A moment bootstrap for the spinless model with two repulsions on the dimerized chain at n = 1/2

Spinless fermions move on an infinite one-dimensional lattice with sites A and B in each cell. Each cell's bonds, with the far end's cell offset in brackets, are of three types:
  α (strong): A–B, with t = 1, V = 3
  β (weak): B–A(1), with t = 0.7, V = 2.1
  γ (farther pairs): A–A(1), B–B(1), with t = 0, V = 1.5
Each site has four bonds.

  H = Σ_bonds [−t T_ij + V q_i q_j],

with T_ij = c†_i c_j + h.c. and q_i = n_i − ½. There are n = 1/2 fermions per site, or 1 per cell, and e is the ground-state energy per site. Which families of operators raise the lower bound on e most?

Bounds on e are rounded outwards (lower ones down, upper ones up), and a tiny safety margin can shift even round values. Gaps and percentages come from the rounded bounds.

For any operators O_a, the matrix ⟨O_a† O_b⟩ is positive semidefinite. The expectation values (moments) of a ground state averaged over the symmetries of H, particle–hole included, obey this. So the least energy of all symmetric moments that do, and that have the given density, is a lower bound, which a sum of squares certifies. Sites are named by position, so B1 is site B of cell 1. The equation of motion
  [c(A1), H] = −0.7 c(B0) − c(B1) + 1.5 [q(A0) + q(A2)] c(A1) + 2.1 q(B0) c(A1) + 3 q(B1) c(A1)
suggests which O to try.

Positive density matrices on single bonds, kept throughout, give e ≥ −1.862501. At that optimum the amplitudes g = ⟨c†_i c_j⟩ around a site have Σg² = 2 × 0.500² + 2 × 0.000² ≈ 0.500, above Pauli's limit ⟨n⟩(1 − ⟨n⟩) = 0.500 × 0.500 ≈ 0.250. Operators are taken from windows: those of radius 0 to 7, counted in bonds, around the sites B0 A1 hold 2, 6, 10, 14, 18, 22, 26 and 30 sites. Taking as O every c_i and c†_i in the largest window gives −1.575933. With windows of radius 0, 1, 2, 3, 5 and 7 this bound is −1.862501, −1.592107, −1.579380, −1.576916, −1.576034 and −1.575933.

Upper bounds come from trial states. Uncorrelated sites, filled at random, have energy 0. A Hartree–Fock state with about equal densities on all sites gives e ≤ −0.906751. A matrix-product state of bond dimension 16 gives e ≤ −0.911721. A gap is the distance from a lower bound to −0.911721, relative to the energy 0.911721 gained over the uncorrelated sites.

Each round now tries every remaining family and keeps the best. One-site operators fill the window of radius 6, and the others that of radius 5, which has 41 bonds. Here a pair i, j is a bond; a triple i, j, k is any three connected sites; l is two bonds from i. Adjoints are included. The 6-site ρ is the density matrix of the sites A0 B0 A1 B1 A2 B2. A ground state also has ⟨[H, O]⟩ = 0, which is tried for number-conserving O of low degree whose equation needs no new moments. Trials above a size limit were skipped. Each entry is the rise of the rounded lower bound, in percent of the distance 0.664212 from −1.575933 to the upper bound, and 0 stands for anything under 0.05.
family | new moments at first | round 1 | round 2
{n_i, c†_i c_j} | 185 | 99.2 | 0.2
c_i c_j | 57 | 84.8 | 0
q_i c_j | 271 | 99.6 | kept
c†_i c_j c_k | 1471 | 0 | not tried
c_i c_j c_k | 209 | 87.4 | 0.2
c_i c_l | 54 | 0 | 0
q_i c_l | 251 | 6.0 | 0.3
6-site ρ | 132 | 99.4 | 0.3
⟨[H, O]⟩ = 0 | 0 | no equations | 0
Most of what 6-site ρ offered in round 1 is also supplied by q_i c_j. Most of what {n_i, c†_i c_j} offered in round 1 is also supplied by q_i c_j.

In the ladder each row adds to those above it. The last columns are some uncertified means at one optimum. Sums and limits use their unrounded values.
added | moments | largest matrix | seconds for this solve alone | lower bound | gap | T_ij on α | q_i q_j on α | T_ij on β | q_i q_j on β | q_i q_j on γ | Σg² | Pauli's limit
bonds only | 5 | 2 | <0.1 | −1.862501 | 104% | 1.000 | −0.250 | 1.000 | −0.250 | −0.250 | 0.500 | 0.250
c_i | 32 | 30 | <0.1 | −1.575933 | 73% | 0.863 | −0.250 | 0.378 | −0.250 | −0.250 | 0.222 | 0.250
q_i c_j | 303 | 112 | 0.3 | −0.914504 | 0.31% | 0.943 | −0.229 | 0.197 | 0.012 | −0.029 | 0.232 | 0.250
6-site ρ | 404 | 112 | 0.4 | −0.912456 | 0.081% | 0.954 | −0.231 | 0.190 | 0.009 | −0.022 | 0.236 | 0.250

From the bound −0.912456 after round 2, leaving out q_i c_j costs 0.002953; 6-site ρ costs 0.002048; c_i costs 0.001888.

Result: −0.912456 ≤ e ≤ −0.911721, a gap of 0.081%.